Which excitation classes a density-matrix bound needs: cyclic C₂H₅B, (6e, 7o)

The model geometry is C2v, with these bond lengths in Å: C1–C2 1.54; each B–C 1.54; C1–H1, C1–H2, C2–H3, C2–H4 1.09; B–H5 1.19. Angle: H1–C1–C2 118°. Dihedrals: B–C1–C2–H3 −110°, H5–B–C1–C2 180°. H is the Coulomb Hamiltonian of 6 electrons in the 7 natural orbitals of a ¹A₁ CASSCF/cc-pVDZ solution, with 8 inner orbitals (4 a₁, 1 a₂, 1 b₁, 2 b₂) kept full. This finite model is defined by its integrals in double precision, and its lower bounds say nothing about the continuum.

Orbitals (C2v labels; main atomic weights; outer means beyond the valence shells):
1 (a₁): σ(B–C); C 2p 61%, B 2s 22%
2 (b₂): σ(B–C); B 2p 47%, C 2p 44%
3 (a₁): σ(B–H5); H5 1s 49%, B 2p 31%
4 (b₂): σ*(B–C); B 2p 49%, C 2p 38%
5 (a₁): σ*(B–H5); B 2s 51%, H5 1s 31%
6 (a₁): σ*(B–C, B–H); B 2p 44%, H5 1s 19%, C 2p 12%, non-valence 11%
7 (b₁): partly outer

The determinant Φ with occupations |2220000⟩ lies at −103.2699 hartree. E is H's lowest singlet eigenvalue, in millihartree (mEh) from there, and −E will be called the correlation energy. If operators are sorted by whether each index is filled or empty in Φ, which classes tighten the lower bound?

Energy bounds are rounded outwards (lower ones down, upper ones up). The gaps and percentages that follow come from the printed numbers.

⟨H⟩ is linear in the one- and two-electron density matrices (the moments), so its minimum under conditions that every state obeys is a lower bound, here certified in interval arithmetic. The minimizing moments are called the optimum. With annihilators a, occupations n = a†a and their total N, ⟨B†B⟩ ≥ 0 for any linear combination B of monomials aa (D), a†a† (Q) or a†a (G). For aaa (T1) or a†aa (T2), the three-electron terms cancel in ⟨B†B + BB†⟩ ≥ 0. The moments are spin-invariant, and obey the sum rules ⟨X(N − 6)⟩ = ⟨XS_z⟩ = 0 for X = 1 or a†a.

Full CI (152 ¹A₁ functions) gives a state Ψ with the leading weights |2220000⟩ 0.968, |2022000⟩ 0.0062, |1121100⟩ 0.0055, |2200002⟩ 0.0045, |2200200⟩ 0.0040, |1121010⟩ 0.0026 and occupations 1.986, 1.975, 1.974, 0.024, 0.021, 0.011, 0.009. Ψ proves E ≤ −52.2992 and is numerically exact, so a lower bound's gap to that is its own slack. DQG gives E ≥ −56.96 in 0.06 s, a gap of 4.6608 mEh, or 8.9% of the correlation energy.

Write o for an annihilator on the filled orbitals 1, 2 and 3, and v for one on the empty 4, 5, 6 and 7. The column Φ has ⟨B†B⟩, or ⟨B†B + BB†⟩, in Φ for a monomial B on distinct spin orbitals. Moments are uncertified. Barring one class of monomials from the B of DQG gives:
class | monomials | Φ | E ≥ without it | factor on the gap
oo (D) | C(6,2) = 15 | 1 | −59.26 | ×1.49
ov (D) | 6×8 = 48 | 0 | −58.65 | ×1.36
vv (D) | C(8,2) = 28 | 0 | −59.81 | ×1.61
o†o† (Q) | C(6,2) = 15 | 0 | −58.27 | ×1.28
o†v† (Q) | 6×8 = 48 | 0 | −57.13 | ×1.04
v†v† (Q) | C(8,2) = 28 | 1 | −58.26 | ×1.28
o†o (G) | 6×6 = 36 | 0 | −65.76 | ×2.89
o†v (G) | 6×8 = 48 | 0 | −124.1 | ×15.4
v†o (G) | 8×6 = 48 | 1 | −124.0 | ×15.4
v†v (G) | 8×8 = 64 | 0 | −64.29 | ×2.57

Without vv, the optimum violates D, for example on orbitals 3 [σ(B–H5)], 5 [σ*(B–H5)] and 7 [partly outer]. Take B₁ = a₃↓a₃↑, B₂ = a₅↓a₅↑ and B₃ = a₇↓a₇↑.
rounded mean of | Ψ | optimum
B₁†B₁ = n₃↑n₃↓ | 0.986 | 0.984
B₂†B₂ = n₅↑n₅↓ | 0.005 | 0.004
B₃†B₃ = n₇↑n₇↓ | 0.005 | 0.003
B₁†B₂ = a†₃↑a†₃↓a₅↓a₅↑ | −0.063 | −0.073
B₁†B₃ = a†₃↑a†₃↓a₇↓a₇↑ | −0.067 | −0.074
B₂†B₃ = a†₅↑a†₅↓a₇↓a₇↑ | 0.004 | −0.006
For B = B₁ + 4B₂ + 4B₃, the last column gives ⟨B†B⟩ = 0.984 + 16×0.004 + 16×0.003 − 8×0.073 − 8×0.074 − 32×0.006 = −0.272, against 0.234 in Ψ.

Without o†o†, the optimum violates Q, for example on orbitals 2 [σ(B–C)], 3 [σ(B–H5)] and 4 [σ*(B–C)]. Take B₁ = a†₄↑a†₄↓, B₂ = a†₃↑a†₃↓ and B₃ = a†₂↑a†₂↓.
rounded mean of | Ψ | optimum
B₁†B₁ = (1−n₄↑)(1−n₄↓) = 1 − n₄↑ − n₄↓ + n₄↑n₄↓ | 0.9832 | 0.9834
B₂†B₂ = (1−n₃↑)(1−n₃↓) = 1 − n₃↑ − n₃↓ + n₃↑n₃↓ | 0.0122 | 0.0115
B₃†B₃ = (1−n₂↑)(1−n₂↓) = 1 − n₂↑ − n₂↓ + n₂↑n₂↓ | 0.0078 | 0.0092
B₁†B₂ = a₄↓a₄↑a†₃↑a†₃↓ = a†₃↑a†₃↓a₄↓a₄↑ | −0.0118 | −0.0428
B₁†B₃ = a₄↓a₄↑a†₂↑a†₂↓ = a†₂↑a†₂↓a₄↓a₄↑ | −0.0786 | −0.0881
B₂†B₃ = a₃↓a₃↑a†₂↑a†₂↓ = a†₂↑a†₂↓a₃↓a₃↑ | 0.0020 | −0.0014
For B = B₁ + 4B₂ + 8B₃, the last column gives ⟨B†B⟩ = 0.9834 + 16×0.0115 + 64×0.0092 − 8×0.0428 − 16×0.0881 − 64×0.0014 = −0.0854, against 0.4536 in Ψ.

Without o†v, the optimum violates G, for example on orbitals 1, 2 [σ(B–C)], 4 [σ*(B–C)] and 5 [σ*(B–H5)]. Take B₁ = a†₄↑a₂↑, B₂ = a†₂↓a₄↓ and B₃ = a†₁↑a₅↑.
rounded mean of | Ψ | optimum
B₁†B₁ = n₂↑(1−n₄↑) = n₂↑ − n₂↑n₄↑ | 0.985 | 0.977
B₂†B₂ = (1−n₂↓)n₄↓ = n₄↓ − n₂↓n₄↓ | 0.009 | 0.023
B₃†B₃ = (1−n₁↑)n₅↑ = n₅↑ − n₁↑n₅↑ | 0.003 | 0.022
B₁†B₂ = a†₂↑a₄↑a†₂↓a₄↓ = a†₂↑a†₂↓a₄↓a₄↑ | −0.079 | −0.148
B₁†B₃ = a†₂↑a₄↑a†₁↑a₅↑ = −a†₁↑a†₂↑a₅↑a₄↑ | −0.011 | −0.139
B₂†B₃ = a†₄↓a₂↓a†₁↑a₅↑ = −a†₁↑a†₄↓a₅↑a₂↓ | 0.001 | 0.000
For B = B₁ + 3B₂ + 3B₃, the last column gives ⟨B†B⟩ = 0.977 + 9×0.023 + 9×0.022 − 6×0.148 − 6×0.139 + 18×0.000 = −0.340, against 0.571 in Ψ.

Now add one three-index class to DQG. An eigenvalue is the least value of a condition's mean square over B with coefficients of norm 1, here at the DQG optimum (– if above −10⁻⁵).
class | monomials | Φ | eigenvalue | E ≥ | gap closed
ooo (T1) | C(6,3) = 20 | 1 | – | −56.96 | 0%
oov (T1) | C(6,2)×8 = 120 | 0 | −0.0037 | −56.07 | 19%
ovv (T1) | 6×C(8,2) = 168 | 0 | −0.0026 | −56.06 | 19%
vvv (T1) | C(8,3) = 56 | 1 | – | −56.96 | 0%
o†oo (T2) | 6×C(6,2) = 90 | 0 | −0.0019 | −56.77 | 4.1%
o†ov (T2) | 6×6×8 = 288 | 0 | −0.0030 | −55.04 | 41%
o†vv (T2) | 6×C(8,2) = 168 | 1 | – | −56.96 | 0%
v†oo (T2) | 8×C(6,2) = 120 | 1 | – | −56.96 | 0%
v†ov (T2) | 8×6×8 = 384 | 0 | −0.0034 | −55.30 | 36%
v†vv (T2) | 8×C(8,2) = 224 | 0 | −0.0014 | −56.85 | 2.4%

Within o†ov, the DQG optimum violates T2, for example on orbitals 2 [σ(B–C)], 3 [σ(B–H5)], 4 [σ*(B–C)] and 5 [σ*(B–H5)]. Take B₁ = a†₃↓a₅↓a₂↑ and B₂ = a†₃↓a₄↓a₃↑ (braces are anticommutators).
rounded mean of | Ψ | DQG
{B₁†, B₁} = n₂↑(1−n₃↓)n₅↓ + (1−n₂↑)n₃↓(1−n₅↓) = n₃↓ − n₂↑n₃↓ + n₂↑n₅↓ − n₃↓n₅↓ | 0.0146 | 0.0164
{B₂†, B₂} = n₃↑(1−n₃↓)n₄↓ + (1−n₃↑)n₃↓(1−n₄↓) | 0.0008 | 0.0000
{B₁†, B₂} = [(1−n₃↓) + n₃↓]a†₂↑a†₅↓a₄↓a₃↑ = a†₂↑a†₅↓a₄↓a₃↑ | 0.0016 | 0.0047
In the last column B₂ has a mean square of about zero, which by Cauchy–Schwarz leaves no room for such a cross term. For B = B₁ − 3B₂, ⟨B†B + BB†⟩ = 0.0164 + 9×0.0000 − 6×0.0047 = −0.0118, against 0.0122 in Ψ. Alone, this 2×2 block gives E ≥ −56.76, closing 4.3% of the gap.

Two classes in the same B also bring their cross terms. The best six of the 21 pairs within T1 or T2:
pair | their separate shares | E ≥ | gap closed
o†vv with v†ov | 0% and 36% | −53.986 | 64%
o†ov with v†ov | 41% and 36% | −54.31 | 57%
o†ov with v†vv | 41% and 2.4% | −54.32 | 57%
oov with vvv | 19% and 0% | −54.39 | 55%
o†oo with v†ov | 4.1% and 36% | −54.40 | 55%
o†ov with v†oo | 41% and 0% | −54.48 | 53%

Across o†vv and v†ov, the DQG optimum violates T2, for example on orbitals 2 [σ(B–C)], 4 [σ*(B–C)] and 5 [σ*(B–H5)]. Take B₁ = a†₂↓a₅↑a₄↑ and B₂ = a†₅↓a₄↑a₂↑.
rounded mean of | Ψ | DQG
{B₁†, B₁} = (1−n₂↓)n₄↑n₅↑ + n₂↓(1−n₄↑)(1−n₅↑) = n₂↓ − n₂↓n₄↑ − n₂↓n₅↑ + n₄↑n₅↑ | 0.9759 | 0.9773
{B₂†, B₂} = n₂↑n₄↑(1−n₅↓) + (1−n₂↑)(1−n₄↑)n₅↓ | 0.0028 | 0.0004
{B₁†, B₂} = [n₄↑ + (1−n₄↑)]a†₅↑a†₅↓a₂↓a₂↑ = a†₅↑a†₅↓a₂↓a₂↑ | −0.0279 | −0.0261
In the last column the cross term's size exceeds the Cauchy–Schwarz limit √(0.9773×0.0004) = 0.0198. For B = B₁ + 27B₂, ⟨B†B + BB†⟩ = 0.9773 + 729×0.0004 − 54×0.0261 = −0.1405, against 1.5105 in Ψ. Alone, this 2×2 block gains next to nothing.

Across o†ov and v†ov, the DQG optimum violates T2, for example on orbitals 1 [σ(B–C)], 3 [σ(B–H5)], 4 [σ*(B–C)] and 5 [σ*(B–H5)]. Take B₁ = a†₃↓a₄↑a₁↑, B₂ = a†₄↓a₅↑a₃↑ and B₃ = a†₃↓a₄↑a₃↑, with {B₁†, B₂} = 0.
rounded mean of | Ψ | DQG
{B₁†, B₁} = n₁↑(1−n₃↓)n₄↑ + (1−n₁↑)n₃↓(1−n₄↑) = n₃↓ − n₁↑n₃↓ + n₁↑n₄↑ − n₃↓n₄↑ | 0.00481 | 0.00292
{B₂†, B₂} = n₃↑(1−n₄↓)n₅↑ + (1−n₃↑)n₄↓(1−n₅↑) | 0.00254 | 0.00079
{B₃†, B₃} = n₃↑(1−n₃↓)n₄↑ + (1−n₃↑)n₃↓(1−n₄↑) | 0.00082 | 0.00023
{B₁†, B₃} = [(1−n₃↓)n₄↑ − n₃↓(1−n₄↑)]a†₁↑a₃↑ = −(n₃↓ − n₄↑)a†₁↑a₃↑ | 0.00029 | 0.00081
{B₂†, B₃} = [n₃↑ + (1−n₃↑)]a†₃↓a†₅↑a₄↓a₄↑ = a†₃↓a†₅↑a₄↓a₄↑ | 0.00000 | −0.00025
For B = B₁ − B₂ − 3B₃, the last column gives ⟨B†B + BB†⟩ = 0.00292 + 0.00079 + 9×0.00023 − 6×0.00081 − 6×0.00025 = −0.00058, against 0.01299 in Ψ. Alone, this 3×3 block gains next to nothing.

From the best pair, classes are added according to the eigenvalue that they expose at the last optimum.
added | eigenvalue | spin-adapted operators | E ≥ | gap over −E | DQG gap closed | seconds
o†vv, v†ov | −0.0042 | 210 | −53.986 | 3.2% | 64% | 0.1
o†oo | −0.0021 | 246 | −53.100 | 1.5% | 83% | 0.2
o†ov | −0.00079 | 354 | −52.631 | 0.63% | 93% | 0.3
v†vv | −0.00014 | 442 | −52.4503 | 0.29% | 97% | 0.4
v†oo | −0.00004 | 490 | −52.3434 | 0.085% | 99.1% | 0.5
ooo, oov, ovv, vvv | not calculated | 637 | −52.3434 | 0.085% | 99.1% | 0.6

With 33% of the operators, o†vv and v†ov bring 64% of what all of T1 and T2 bring.